Ground-state bootstrap of a soft mode with three components

On the whole of ℝ³, with ħ = 1, H = ½(p_x² + p_y² + p_z²) + V and
  V = −0.5(x² + y² + z²) − 0.1(x² + y² + z²)² + 0.5(x² + y² + z²)³ + 0.5xyz.
Bound the ground energy E₀ on both sides.

Bounds, including derived ones, are rounded outwards (lower ones down, upper ones up). Widths and growth factors come from the printed numbers, and keep two significant digits.

Expanded, V = 0.5x⁶ + 1.5x⁴y² + 1.5x⁴z² + 1.5x²y⁴ + 3x²y²z² + 1.5x²z⁴ + 0.5y⁶ + 1.5y⁴z² + 1.5y²z⁴ + 0.5z⁶ − 0.1x⁴ − 0.2x²y² − 0.2x²z² − 0.1y⁴ − 0.2y²z² − 0.1z⁴ + 0.5xyz − 0.5x² − 0.5y² − 0.5z². The ground state is invariant under (y, z) → (−y, −z), (x, z) → (−x, −z), (y, z) → (z, y) and (x, y) → (y, x). The partial derivatives of V are
  V_x = 3x⁵ + 6x³y² + 6x³z² + 3xy⁴ + 6xy²z² + 3xz⁴ − 0.4x³ − 0.4xy² − 0.4xz² + 0.5yz − x
  V_y = 3x⁴y + 6x²y³ + 6x²yz² + 3y⁵ + 6y³z² + 3yz⁴ − 0.4x²y − 0.4y³ − 0.4yz² + 0.5xz − y
  V_z = 3x⁴z + 6x²y²z + 6x²z³ + 3y⁴z + 6y²z³ + 3z⁵ − 0.4x²z − 0.4y²z − 0.4z³ + 0.5xy − z
Stationarity, ⟨[H, O]⟩ = 0, gives
  O = xp_x: ⟨p_x²⟩ = 3⟨x⁶⟩ + 6⟨x⁴y²⟩ + 6⟨x⁴z²⟩ + 3⟨x²y⁴⟩ + 6⟨x²y²z²⟩ + 3⟨x²z⁴⟩ − 0.4⟨x⁴⟩ − 0.4⟨x²y²⟩ − 0.4⟨x²z²⟩ + 0.5⟨xyz⟩ − ⟨x²⟩
So E₀ = ⟨ε⟩, with ε = 2x⁶ + 6x⁴y² + 6x⁴z² + 6x²y⁴ + 12x²y²z² + 6x²z⁴ + 2y⁶ + 6y⁴z² + 6y²z⁴ + 2z⁶ − 0.3x⁴ − 0.6x²y² − 0.6x²z² − 0.3y⁴ − 0.6y²z² − 0.3z⁴ + 1.25xyz − x² − y² − z².

Every state has ⟨O†O⟩ ≥ 0, and the ground state also has ⟨O†[H, O]⟩ ≥ 0, as O cannot lower its energy. For O = ∂_x + W, with a polynomial W, these are ⟨P⟩ ≥ 0 and ⟨N⟩ ≥ 0, where
  P = xV_x + W² − W_x, N = ½V_xx − 2WV_x + 0.5|∇W|², and likewise in the other variables.

From below:
  O = ∂_x + 1.1x + 0.09yz + 0.64x³ + 0.63xy² + 0.63xz²: P₁ = 3.4096x⁶ + 6.8064x⁴y² + 6.8064x⁴z² + 3.3969x²y⁴ + 6.7938x²y²z² + 3.3969x²z⁴ + 0.1152x³yz + 0.1134xy³z + 0.1134xyz³ + 1.008x⁴ + 0.986x²y² + 0.986x²z² + 0.0081y²z² + 0.698xyz − 1.71x² − 0.63y² − 0.63z² − 1.1
  O = ∂_y + 1.1y + 0.09xz + 0.63x²y + 0.64y³ + 0.63yz²: P₂ = 3.3969x⁴y² + 6.8064x²y⁴ + 6.7938x²y²z² + 3.4096y⁶ + 6.8064y⁴z² + 3.3969y²z⁴ + 0.1134x³yz + 0.1152xy³z + 0.1134xyz³ + 0.986x²y² + 0.0081x²z² + 1.008y⁴ + 0.986y²z² + 0.698xyz − 0.63x² − 1.71y² − 0.63z² − 1.1
  O = ∂_z + 1.1z + 0.09xy + 0.63x²z + 0.63y²z + 0.64z³: P₃ = 3.3969x⁴z² + 6.7938x²y²z² + 6.8064x²z⁴ + 3.3969y⁴z² + 6.8064y²z⁴ + 3.4096z⁶ + 0.1134x³yz + 0.1134xy³z + 0.1152xyz³ + 0.0081x²y² + 0.986x²z² + 0.986y²z² + 1.008z⁴ + 0.698xyz − 0.63x² − 0.63y² − 1.71z² − 1.1
  ε − 0.49P₁ − 0.49P₂ − 0.49P₃ = 0.329296x⁶ + 1.000383x⁴y² + 1.000383x⁴z² + 1.000383x²y⁴ + 2.013114x²y²z² + 1.000383x²z⁴ + 0.329296y⁶ + 1.000383y⁴z² + 1.000383y²z⁴ + 0.329296z⁶ − 0.16758x³yz − 0.16758xy³z − 0.16758xyz³ − 0.79392x⁴ − 1.570249x²y² − 1.570249x²z² − 0.79392y⁴ − 1.570249y²z² − 0.79392z⁴ + 0.22394xyz + 0.4553x² + 0.4553y² + 0.4553z² + 1.617
This is 1.584 plus a sum of squares, whose exact Gram blocks have sizes 5, 5, 4 and 4.
Hence E₀ ≥ 1.584.

From above:
  O = ∂_x + 3.3x: N₄ = −19.8x⁶ − 39.6x⁴y² − 39.6x⁴z² − 19.8x²y⁴ − 39.6x²y²z² − 19.8x²z⁴ + 10.14x⁴ + 11.64x²y² + 11.64x²z² + 1.5y⁴ + 3y²z² + 1.5z⁴ − 3.3xyz + 6x² − 0.2y² − 0.2z² + 4.945
  O = ∂_y + 3.3y: N₅ = −19.8x⁴y² − 39.6x²y⁴ − 39.6x²y²z² − 19.8y⁶ − 39.6y⁴z² − 19.8y²z⁴ + 1.5x⁴ + 11.64x²y² + 3x²z² + 10.14y⁴ + 11.64y²z² + 1.5z⁴ − 3.3xyz − 0.2x² + 6y² − 0.2z² + 4.945
  O = ∂_z + 3.3z: N₆ = −19.8x⁴z² − 39.6x²y²z² − 39.6x²z⁴ − 19.8y⁴z² − 39.6y²z⁴ − 19.8z⁶ + 1.5x⁴ + 3x²y² + 11.64x²z² + 1.5y⁴ + 11.64y²z² + 10.14z⁴ − 3.3xyz − 0.2x² − 0.2y² + 6z² + 4.945
  −ε − 0.14N₄ − 0.14N₅ − 0.14N₆ = 0.772x⁶ + 2.316x⁴y² + 2.316x⁴z² + 2.316x²y⁴ + 4.632x²y²z² + 2.316x²z⁴ + 0.772y⁶ + 2.316y⁴z² + 2.316y²z⁴ + 0.772z⁶ − 1.5396x⁴ − 3.0792x²y² − 3.0792x²z² − 1.5396y⁴ − 3.0792y²z² − 1.5396z⁴ + 0.136xyz + 0.216x² + 0.216y² + 0.216z² − 2.0769
This equals −2.8 + Σ vᵀGv, where the positive pivots of G's Gaussian elimination show that it is a sum of squares:
  v = (z², y², x², 1), G = [0.4244, 0.4174, 0.4174, −0.537; 0.4174, 0.4224, 0.4004, −0.532; 0.4174, 0.4004, 0.4224, −0.532; −0.537, −0.532, −0.532, 0.7231], pivots ≈ 0.42, 0.012, 0.0033, 0.027
  v = (xz², xy², x³, x), G = [0.822, 0.792, 0.7565, −1; 0.792, 0.816, 0.7495, −1; 0.7565, 0.7495, 0.772, −0.981; −1, −1, −0.981, 1.28], pivots ≈ 0.82, 0.053, 0.068, 0.0064
  v = (yz², y³, x²y, y), G = [0.822, 0.7565, 0.792, −1; 0.7565, 0.772, 0.75, −0.981; 0.792, 0.75, 0.817, −1; −1, −0.981, −1, 1.28], pivots ≈ 0.82, 0.076, 0.048, 0.0069
  v = (z³, y²z, x²z, xy, z), G = [0.772, 0.747, 0.747, 0, −0.982; 0.747, 0.803, 0.732, 0, −0.957; 0.747, 0.732, 0.803, 0, −0.957; 0, 0, 0, 0.12, 0.068; −0.982, −0.957, −0.957, 0.068, 1.29], pivots ≈ 0.77, 0.080, 0.079, 0.12, 0.0013
Hence E₀ ≤ 2.8.

Give weight 1 to x, y and z and weight 3 to each momentum. Both conditions, for all O up to a total weight, and stationarity, for products of two such O, form a semidefinite program in the moments. Its least and greatest ⟨H⟩ bound E₀, and its duals are checked exactly. The width between the bounds is relative to the zero-point energy, E₀ − min V ≈ 1.99.

constraints | free moments | lower | upper | width | seconds
⟨V⟩ with position moments only | 8 | −0.2841 | none | — | 0.03
weight 3, without ⟨O†[H, O]⟩ ≥ 0 | 8 | 1.608 | none | — | 0.06
weight 3 (23 operators) | 11 | 1.608 | 2.42 | 0.41 | 0.09
weight 4 (47 operators) | 22 | 1.658 | 1.728 | 0.035 | 0.2
weight 5 (86 operators) | 38 | 1.7034 | 1.7085 | 0.0026 | 0.5
weight 6 (150 operators) | 59 | 1.706328 | 1.706483 | 7.8×10⁻⁵ | 2
weight 7 (249 operators) | 92 | 1.70641814 | 1.70641832 | 9.0×10⁻⁸ | 6

Trial states give E₀ ≤ 1.757 (Hartree product) and E₀ ≤ 1.70641840 (24 oscillator states a variable). The bootstrap's upper bound passes the first at weight 4.

With constraints left out at weight 5, each bound's distance from the opposite end of the best interval, [1.70641814, 1.70641832], grows by the factor in brackets:

restriction | lower | upper
no O above weight 3 mixes variables | 1.660 (×15) | 2.25 (×260)
no O above weight 3 mixes three variables | 1.7032 (×1.1) | 1.7124 (×2.9)
⟨O†O⟩ only without momenta | 0.77 (×310) | 1.87 (×79)
⟨O†[H, O]⟩ ≥ 0 only to weight 4, stationarity kept | 1.7033 (×1.0) | 1.723 (×8.0)
⟨O†O⟩ only to weight 4 | 1.665 (×14) | 1.727 (×9.9)

The same constraints bound other means. The further columns are uncertified.

mean of | certified at weight 5 | a loose optimum at weight 3, without ⟨O†[H, O]⟩ ≥ 0 | Hartree product state
x² | [0.2642, 0.2656] | 0.26 | 0.25
x²y² | [0.06199, 0.06264] | 0.069 | 0.065
x⁴ | [0.1859, 0.1878] | 0.21 | 0.17
p_x² | [1.0003, 1.0026] | 0.95 | 1.02

O = x − 0.02yz − 0.1x³ − 0.1xy² − 0.1xz² has zero mean, ⟨O[H, O]⟩ ≤ 0.3851 and ⟨O²⟩ ≥ 0.2068, so E₁ − E₀ ≤ 1.863 (diagonalization gives 1.857). The variance of x is at least 0.264, so the dipole sum rule makes its polarizability at least 4 × 0.264² ≥ 0.278. The harmonic approximation min V + ½Σω, with min V ≈ −0.284 and ω ≈ 0.70, 0.70, 2.30, gives 1.566, which is provably too low.